Which solvable potential comes closest to a sum of inverse powers?

In the continuum in three dimensions, H = −∇² + V(r) (ħ = 1, mass ½), with V(r) = −4/r + 6/r^(3/2). With n radial nodes, bound the levels (n = 0, ℓ = 1), (n = 0, ℓ = 2), (n = 1, ℓ = 1) and (n = 2, ℓ = 0) by pointwise comparison with solvable potentials. Errors, in brackets, are relative to the binding energy.

Bounds are rounded outwards (lower ones down, upper ones up). Errors and the gap come from the printed numbers.

Let U be V plus the centrifugal term. If U − W ≥ c everywhere, min–max puts each level above c plus W's level, and U − W ≤ c puts it below. Each c is proved in interval arithmetic, for rounded parameters. Only some of the forms tried are listed. On each side the last is the best, leaving aside any that barely improves on a simpler one. Errors are measured from the middle of the node count's interval.

For n = 0, ℓ = 1, U = −4/r + 6/r^(3/2) + 2/r², and a validated node count gives −0.155870 < E < −0.155869.
- The Coulomb form, W = s(s − 1)/r² − b/r, has the level −b²/(2n + 2s)². With s = 2 and b = 0.933: W = 2/r² − 0.933/r and U − W ≥ −0.1188, tightest at r ≈ 8.6. Adding −(0.933/4)² ≈ −0.0544 gives E ≥ −0.174 (12%).
- The Morse form, W = α²b²(e^(−2α(r − s)) − 2e^(−α(r − s))), has the level −α²(b − n − ½)² if b > n + ½, on the whole line, which only lowers it. With α = 0.21, s = 7.07 and b = 1.34: W = 0.07918596[e^(−0.42(r − 7.07)) − 2e^(−0.21(r − 7.07))] and U − W ≥ −0.12893, tightest at r ≈ 5.6 and 12. Adding −(0.21·0.84)² ≈ −0.03112 gives E ≥ −0.1601 (2.7%).
- From below, the search found no gain from moving s away from 2 in the Coulomb form.
- Kratzer, with s = 3.81 and b = 2.97: W = 10.7061/r² − 2.97/r and U − W ≤ 0.00045, tightest at r ≈ 8.4 and ∞. Adding −(2.97/7.62)² ≈ −0.15192 gives E ≤ −0.1514 (2.9%).
- The trigonometric Rosen–Morse form, W = s(s − 1)α²/sin²(αr) − bα cot(αr), has the level −b²/(2n + 2s)² + α²(n + s)² inside a wall at π/α. With α = 0.042, s = 3.28 and b = 2.11: W = 0.0131918976/sin²(0.042r) − 0.08862 cot(0.042r) and U − W ≤ −0.070844, tightest at r ≈ 5.7. Adding 0.13776² − (2.11/6.56)² ≈ −0.084479 gives E ≤ −0.15532 (0.35%).
The gap is 3.1%. This is how far the two best curves lie from U:
r | 4.4 | 7 | 10 | 15 | 20
probability inside r | 2% | 15% | 45% | 86% | 98%
Morse, below | 0.00765 | 0.00146 | 0.00113 | 0.00155 | 0.01115
trigonometric Rosen–Morse, above | 0.00149 | 0.00020 | 0.00032 | 0.00012 | 0.00143

For n = 0, ℓ = 2, U = −4/r + 6/r^(3/2) + 6/r², and a validated node count gives −0.119207 < E < −0.119206.
- Coulomb, with s = 3 and b = 1.45: W = 6/r² − 1.45/r and U − W ≥ −0.06824, tightest at r ≈ 12. Adding −(1.45/6)² ≈ −0.05840 gives E ≥ −0.1267 (6.3%).
- Morse, with α = 0.16, s = 10.3 and b = 1.42: W = 0.05161984[e^(−0.32(r − 10.3)) − 2e^(−0.16(r − 10.3))] and U − W ≥ −0.09969, tightest at r ≈ 8.0 and 16. Adding −(0.16·0.92)² ≈ −0.02167 gives E ≥ −0.1214 (1.8%).
- The Pöschl–Teller form, W = α²s(s − 1)/sinh²(αr) − α²b(b + 1) sech²(αr), has the level −α²(b − s − 2n)² if b > s + 2n. With α = 0.071, s = 2.75 and b = 5.15: W = 0.0242598125/sinh²(0.071r) − 0.1596610725 sech²(0.071r) and U − W ≥ −0.09133, tightest at r ≈ 8.5 and 18. Adding −(0.071·2.4)² ≈ −0.02904 gives E ≥ −0.1204 (1.0%).
- Pöschl–Teller, with α = 0.047, s = 3.44 and b = 10.5: W = 0.0185414624/sinh²(0.047r) − 0.26673675 sech²(0.047r) and U − W ≤ 0.00023, tightest at r ≈ 14 and ∞. Adding −(0.047·7.06)² ≈ −0.11010 gives E ≤ −0.1098 (7.9%).
- Kratzer, with s = 4.58 and b = 3.14: W = 16.3964/r² − 3.14/r and U − W ≤ 0.00048, tightest at r ≈ 12. Adding −(3.14/9.16)² ≈ −0.11751 gives E ≤ −0.1170 (1.9%).
- Trigonometric Rosen–Morse, with α = 0.027, s = 4.08 and b = 2.41: W = 0.0091609056/sin²(0.027r) − 0.06507 cot(0.027r) and U − W ≤ −0.043892, tightest at r ≈ 9.1. Adding 0.11016² − (2.41/8.16)² ≈ −0.075092 gives E ≤ −0.11898 (0.19%).

For n = 1, ℓ = 1, U = −4/r + 6/r^(3/2) + 2/r², and a validated node count gives −0.102210 < E < −0.102209.
- Coulomb, with s = 2 and b = 1.45: W = 2/r² − 1.45/r and U − W ≥ −0.0683, tightest at r ≈ 12. Adding −(1.45/6)² ≈ −0.0584 gives E ≥ −0.127 (24%).
- Morse, with α = 0.15, s = 7.65 and b = 2.31: W = 0.12006225[e^(−0.3(r − 7.65)) − 2e^(−0.15(r − 7.65))] and U − W ≥ −0.09337, tightest at r ≈ 5.5 and 21. Adding −(0.15·0.81)² ≈ −0.01476 gives E ≥ −0.1082 (5.9%).
- Pöschl–Teller, with α = 0.071, s = 2 and b = 5.78: W = 0.010082/sinh²(0.071r) − 0.1975487244 sech²(0.071r) and U − W ≥ −0.08962, tightest at r ≈ 6.1 and 22. Adding −(0.071·1.78)² ≈ −0.01597 gives E ≥ −0.1056 (3.3%).
- Pöschl–Teller, with α = 0.035, s = 2.64 and b = 12.8: W = 0.00530376/sinh²(0.035r) − 0.216384 sech²(0.035r) and U − W ≤ 0.0003, tightest at r ≈ 0.65, 19 and ∞. Adding −(0.035·8.16)² ≈ −0.0816 gives E ≤ −0.081 (21%).
- Kratzer, with s = 4.03 and b = 3.12: W = 12.2109/r² − 3.12/r and U − W ≤ 0.00013, tightest at r ≈ 12 and ∞. Adding −(3.12/10.06)² ≈ −0.09619 gives E ≤ −0.0960 (6.1%).
- Trigonometric Rosen–Morse, with α = 0.027, s = 3.38 and b = 2.31: W = 0.0058643676/sin²(0.027r) − 0.06237 cot(0.027r) and U − W ≤ −0.045873, tightest at r ≈ 24. Adding 0.11826² − (2.31/8.76)² ≈ −0.055552 gives E ≤ −0.10142 (0.77%).

For n = 2, ℓ = 0, U = −4/r + 6/r^(3/2), and a validated node count gives −0.08216 < E < −0.08215.
- Coulomb, with s = 1 and b = 1.45: W = −1.45/r and U − W ≥ −0.06824, tightest at r ≈ 12. Adding −(1.45/6)² ≈ −0.05840 gives E ≥ −0.1267 (54%).
- Morse, with α = 0.14, s = 6.36 and b = 3.16: W = 0.19571776[e^(−0.28(r − 6.36)) − 2e^(−0.14(r − 6.36))] and U − W ≥ −0.08436, tightest at r ≈ 4.1 and 26. Adding −(0.14·0.66)² ≈ −0.00854 gives E ≥ −0.0929 (13%).
- Pöschl–Teller, with α = 0.025, s = 2.1 and b = 15.8: W = 0.00144375/sinh²(0.025r) − 0.1659 sech²(0.025r) and U − W ≤ 0.00044, tightest at r ≈ 28 and ∞. Adding −(0.025·9.7)² ≈ −0.05881 gives E ≤ −0.0583 (29%).
- Kratzer, with s = 3.77 and b = 3.14: W = 10.4429/r² − 3.14/r and U − W ≤ 0.00016, tightest at r ≈ 12 and ∞. Adding −(3.14/11.54)² ≈ −0.07404 gives E ≤ −0.0738 (10%).
- Trigonometric Rosen–Morse, with α = 0.024, s = 2.97 and b = 2.29: W = 0.0033701184/sin²(0.024r) − 0.05496 cot(0.024r) and U − W ≤ −0.0419, tightest at r ≈ 30. Adding 0.11928² − (2.29/9.94)² ≈ −0.03885 gives E ≤ −0.0807 (1.8%).

By these comparisons, the step from (n = 0, ℓ = 2) up to (n = 1, ℓ = 1) is between 0.0133 and 0.0190, which proves their order.